A two-dimensional exciton with Rashba coupling in both bands

In effective atomic units, H = ½p² + (σ_xp_y − σ_yp_x) + 0.4(τ_xp_y − τ_yp_x) − 1/r describes the relative motion at zero total momentum, with Pauli matrices σ and τ for the two carriers and no exchange. Enclose E, the lowest level with J_z = L_z + (σ_z + τ_z)/2 = 0 and even parity under x → −x combined with σ_xτ_x, in the 2D continuum.

Bounds are rounded outwards (lower ones down, upper ones up), and each ε up to which W ≥ 0 is proved is rounded down. Gaps and percentages come from the printed numbers.

The mirror parity makes the two helicities equal, so the couplings add. Without the attraction, H₀ has in this sector the lowest band ½p² − √((1.4p_y)² + (1.4p_x)²). Its minimum is at |p| = 1.4, where the energy is E₀ = −1.4²/2 = −0.98. Below, a label (m, spin) stands for its normalized projection on the mirror sector, so that m = 0 with ↑↓ has the spinor (|↑↓⟩ + |↓↑⟩)/√2.

Absorbing the coupling into a matrix gauge field costs at most (1.96 + 1.96)/2, so the diamagnetic inequality gives E ≥ −2 − 1.96 = −3.96. Giving 0.29p² to the attraction puts its lowest level in this sector, n = 1/2, at −2/0.58. Then the band of H₀ − 0.29p² starts at −1.4²/0.84 = −7/3. Together, E ≥ −5.782. From above, the trial function e^(−λr) with n, m, spin = 1/2, 0, ↑↓ has ⟨H⟩ = 0.5λ² − 2λ, and λ = 2 gives E ≤ −2.

To prove E ≥ ε, show that H − ε has no negative eigenvalue. For a share t of the kinetic energy, write H − ε = [t(p² + λ²)/2 − 1/r] + W. The bracket is diagonal in the Sturmians, which are Coulomb functions with the common exponent λ and ⟨1/r⟩ = 1. Its entries are tλn − 1, with n = radial nodes + |m| + ½, so only the first few are negative. If W ≥ 0, then W ≥ WP(PWP)⁻¹PW for any projector P (Aronszajn), and with P on a few Sturmians that leaves a finite matrix. For one function φ, with w = ⟨s, Wφ⟩ on each Sturmian s, the determinant changes sign, so that one negative eigenvalue is lifted, if ⟨φ, Wφ⟩ + Σw²/(tλn − 1) < 0. Sturmians left out of a table have w = 0.

Take t = 0.46, λ = 3 and ε = −3.92. Then the band of H₀ − 0.23p² starts at −1.4²/1.08 = −49/27. That is at least ε + tλ²/2 = −1.85, so W ≥ 0. For the single Sturmian φ with n, m, spin = 1/2, 0, ↑↓,
  Wφ = [0.81/r − 0.58 + (σ_xp_y − σ_yp_x) + 0.4(τ_xp_y − τ_yp_x)]φ.
The table has each operator's element between s and φ at λ = 1. By scaling, w is their sum with the weights −0.58/3 ≈ −0.193333, 1 and 0.4, plus 0.81 for s = φ.
s (n, m, spin) | overlap | σ_xp_y − σ_yp_x | τ_xp_y − τ_yp_x | w | tλn − 1 | w²/(tλn − 1)
1/2, 0, ↑↓ | 1/2 | 0 | 0 | 0.71333 | −0.31 | −1.6414
3/2, 0, ↑↓ | −1/2 | 0 | 0 | 0.096667 | 1.07 | 0.0087332
3/2, 1, ↓↓ | 0 | √2/2 | √2/2 | 0.98995 | 1.07 | 0.91589
The last column and ⟨φ, Wφ⟩ = 0.71333 add up to −0.0034 < 0. That lifts the bracket's only negative entry, so E ≥ −3.92.

A mixture φ = Σ c·s does better, at t = 0.42, λ = 3 and ε = −3.67. Then the band of H₀ − 0.21p² starts at −1.4²/1.16 = −49/29. That covers ε + tλ²/2 = −1.78. With ⟨X⟩ for ⟨s, Xφ⟩ at λ = 3,
  w = ⟨s, Wφ⟩ = 1.74·n·c − 0.83⟨1⟩ + ⟨σ_xp_y − σ_yp_x⟩ + 0.4⟨τ_xp_y − τ_yp_x⟩.
s (n, m, spin) | c | ⟨1⟩ | ⟨σ_xp_y − σ_yp_x⟩ | ⟨τ_xp_y − τ_yp_x⟩ | w | tλn − 1 | w²/(tλn − 1)
1/2, 0, ↑↓ | 20 | 3.5000 | −4.9497 | −4.9497 | 7.5654 | −0.37 | −154.69
3/2, 0, ↑↓ | −1 | −3.5000 | 1.2247 | 1.2247 | 2.0096 | 0.89 | 4.5376
3/2, 1, ↓↓ | −7 | −3.78868 | 14.8492 | 14.8492 | 5.6635 | 0.89 | 36.040
5/2, 0, ↑↓ | −1 | −0.50000 | 4.9497 | 4.9497 | 2.9946 | 2.15 | 4.1710
5/2, 1, ↓↓ | 1 | 2.85406 | −1.22474 | −1.22474 | 0.26649 | 2.15 | 0.0330
7/2, 0, ↑↓ | 0 | 0.50000 | −1.2247 | −1.2247 | −2.1296 | 3.41 | 1.3300
7/2, 1, ↓↓ | 0 | −0.47140 | −1.7321 | −1.7321 | −2.0337 | 3.41 | 1.2129
Here Σ cw = 106.9 and the last column sums to −107.4. Their total is negative, so E ≥ −3.67.

Now P takes all Sturmians with n ≤ N. The upper bound is Rayleigh–Ritz's in the same shells, with its own λ, and both are checked in interval arithmetic.
N | functions | λ | t | lower | upper | gap/binding | seconds, given λ
1/2 | 1 | 2.8 | 0.5 | −3.93 | −2.0 | 0.73 | 0.008
3/2 | 3 | 2.7 | 0.48 | −3.656 | −3.528 | 0.048 | 0.007
5/2 | 5 | 2.7 | 0.478 | −3.6228 | −3.607 | 0.0060 | 0.009
9/2 | 9 | 2.7 | 0.477 | −3.619315 | −3.61917 | 5.5e-5 | 0.009
13/2 | 13 | 2.7 | 0.477 | −3.6192826 | −3.6192813 | 4.9e-7 | 0.009
λ and t are only roughly tuned in each row, so a row can do worse than an earlier bound. The binding energy obeys 2.6392813 ≤ E₀ − E ≤ 2.6392826, and relative gaps use its lower end. The earlier lower bounds fall short of the best upper one by 13% (diamagnetic inequality), 82% (shared kinetic energy), 11% (one-function projection) and 1.9% (mixture).

Perturbation theory from −2 adds −1.96 (|m| = 1) at second order. Its total, −3.960, is below the best lower bound by 13% of the binding energy.

At N = 9/2 and λ = 2.7, a small t leaves more Sturmians with tλn < 1, and a large t makes W ≥ 0 fail sooner:
t | 1/(tλ) | W ≥ 0 is proved up to ε = | lower
0.05 | 7.41 | −1.214 | none found
0.1 | 3.70 | −1.454 | −3.6216
0.3 | 1.23 | −2.494 | −3.61948
0.477 | 0.776 | −3.613 | −3.619315
0.73 | 0.507 | −6.291 | −6.30

The best Ritz function's moments (uncertified), with the first trial's in brackets, are ⟨1/r⟩ ≈ 4.35 (4.00), ⟨r⟩ ≈ 0.443 (0.500), ⟨σ_xp_y − σ_yp_x⟩ ≈ −2.06 (0), ⟨τ_xp_y − τ_yp_x⟩ ≈ −2.06 (0) and ⟨σ·τ⟩ ≈ 1.00 (1.00). The weights of abs(m) = 0 and 1 are 0.7356 and 0.2644.

Other levels, bounded the same way:
sector | level | lower | upper | level − E ≥ | ≤
J_z = 0, odd mirror parity | 1 | −2.3403 | −2.3402 | 1.2789 | 1.2791
J_z = 1 | 1 | −3.1543 | −3.1542 | 0.4649 | 0.4651
J_z = 2 | 1 | −1.5794 | −1.5793 | 2.0398 | 2.0400

The sector's lowest level of H + g(σ_xp_y − σ_yp_x) is concave in g, and its slope is the mean ⟨σ_xp_y − σ_yp_x⟩. So the chords between lower bounds at ±g and E ≤ −3.6192813 enclose that mean.
g | lower at g | lower at −g | mean ≥ | ≤
0.3 | −4.2838506 | −3.0500600 | −2.22 | −1.89
0.03 | −3.6815502 | −3.5579652 | −2.076 | −2.043
0.003 | −3.6254667 | −3.6131080 | −2.0618 | −2.0577